Extinction rate of a population with dormancy

Each site of an infinite chain is empty (0) or holds a particle (active, A, or dormant, D). Strings of adjacent sites change as follows:
A → 0 at rate 1
A → D at rate 1
D → A at rate 2
A0 → AA and 0A → AA at rate 0.5 each
D → 0 at rate 0.5
Bound the gap α above the empty state: the supremum of the rates at which the mean particle number decays exponentially from every finite start.

Bounds are rounded outwards (lower ones down, upper ones up). Percentages come from the printed bounds.

Let [w] count the occurrences of a pattern w, with * for any site, and let a prime denote the expected rate of change. Empty sites can be eliminated, as in [A0] = [A] − [AA] − [AD]. Then
[A]′ = −[A] + 2[D] − [AA] − 0.5[AD] − 0.5[DA]
[D]′ = [A] − 2.5[D]
[AA]′ = [A] − 5[AA] + 1.5[AD] + 1.5[DA] + [A*A] − [AAA] − [ADA]
[AD]′ = [AA] − 4.5[AD] + 2[DD] + 0.5[A*D] − 0.5[AAD] − 0.5[ADD]
[DA]′ = [AA] − 4.5[DA] + 2[DD] + 0.5[D*A] − 0.5[DAA] − 0.5[DDA]
[DD]′ = [AD] + [DA] − 5[DD]

Lower bounds. These equations need not close. It is enough to find a combination F, at least a multiple of the particle number, with F′ ≤ −γF in every finite configuration; then α ≥ γ.
- F = 20[A] + 17[D] has F′ = −3[A] − 2.5[D] − 20[AA] − 10[AD] − 10[DA]. On the configurations A, D, AA, AD, DA, DD, −F′/F is 0.15, 0.15, 0.65, 0.42, 0.42, 0.15. In general −F′ − 0.14F = 0.2[A] + 0.12[D] + 20[AA] + 10[AD] + 10[DA] ≥ 0, so α ≥ 0.14.
- F = 100[A] + 95[D] − 36[AA] − 32[AD] − 32[DA] − 28[DD] = 64[A] + 67[D] + 32[0A] + 28[0D] + 4[A0] has F′ = −41[A] − 37.5[D] + 16[AA] + 12[AD] + 12[DA] + 12[DD] − 36[A*A] − 16[A*D] + 36[AAA] + 16[AAD] + 36[ADA] + 16[ADD] − 16[D*A] + 16[DAA] + 16[DDA]. On the configurations A, D, AA, AD, DA, DD, −F′/F is 0.41, 0.39, 0.40, 0.41, 0.41, 0.39. In general −F′ − 0.38F = 0.68[A] + 0.04[D] + 1.36[0D] + 2.32[A0] + 3.84[AD] + 0.16[DA] + 36[A0A] + 16[A0D] + 16[D0A] ≥ 0, so α ≥ 0.38.

Upper bounds. Ending the process once its particles span more than 2 sites only speeds the decay. The shapes A, D, AA, AD, DA, DD then have the generator G = [[−3,1,1,0,0,0], [2,−2.5,0,0,0,0], [2,0,−5,1,1,0], [0.5,1,2,−5,0,1], [0.5,1,2,0,−5,1], [0,1,0,2,2,−5]]. The vector f = (33, 38, 35, 41, 41, 48) has −Gf = (26, 29, 27, 32.5, 32.5, 38) ≤ 0.793f, so α ≤ 0.793. Widths 1, 2, 3, 5, 7 with f optimized give 1.32, 0.778, 0.573, 0.451, 0.4246 (the last in 2 s).

An F with F′ ≥ −γF likewise gives α ≤ γ. Linear programs over the patterns up to each length, verified in integers, give:
length | α ≥ | α ≤ | seconds
1 | 0.149 | 0.814 | 0.2
2 | 0.403 | 0.534 | 0.2
3 | 0.4147 | 0.464 | 0.3
4 | 0.4164 | 0.438 | 0.8
5 | 0.4167 | 0.4261 | 9

So 0.4167 ≤ α ≤ 0.4246, a width of 1.9% of the upper bound. Counts of single sites reach 35% of the upper bound.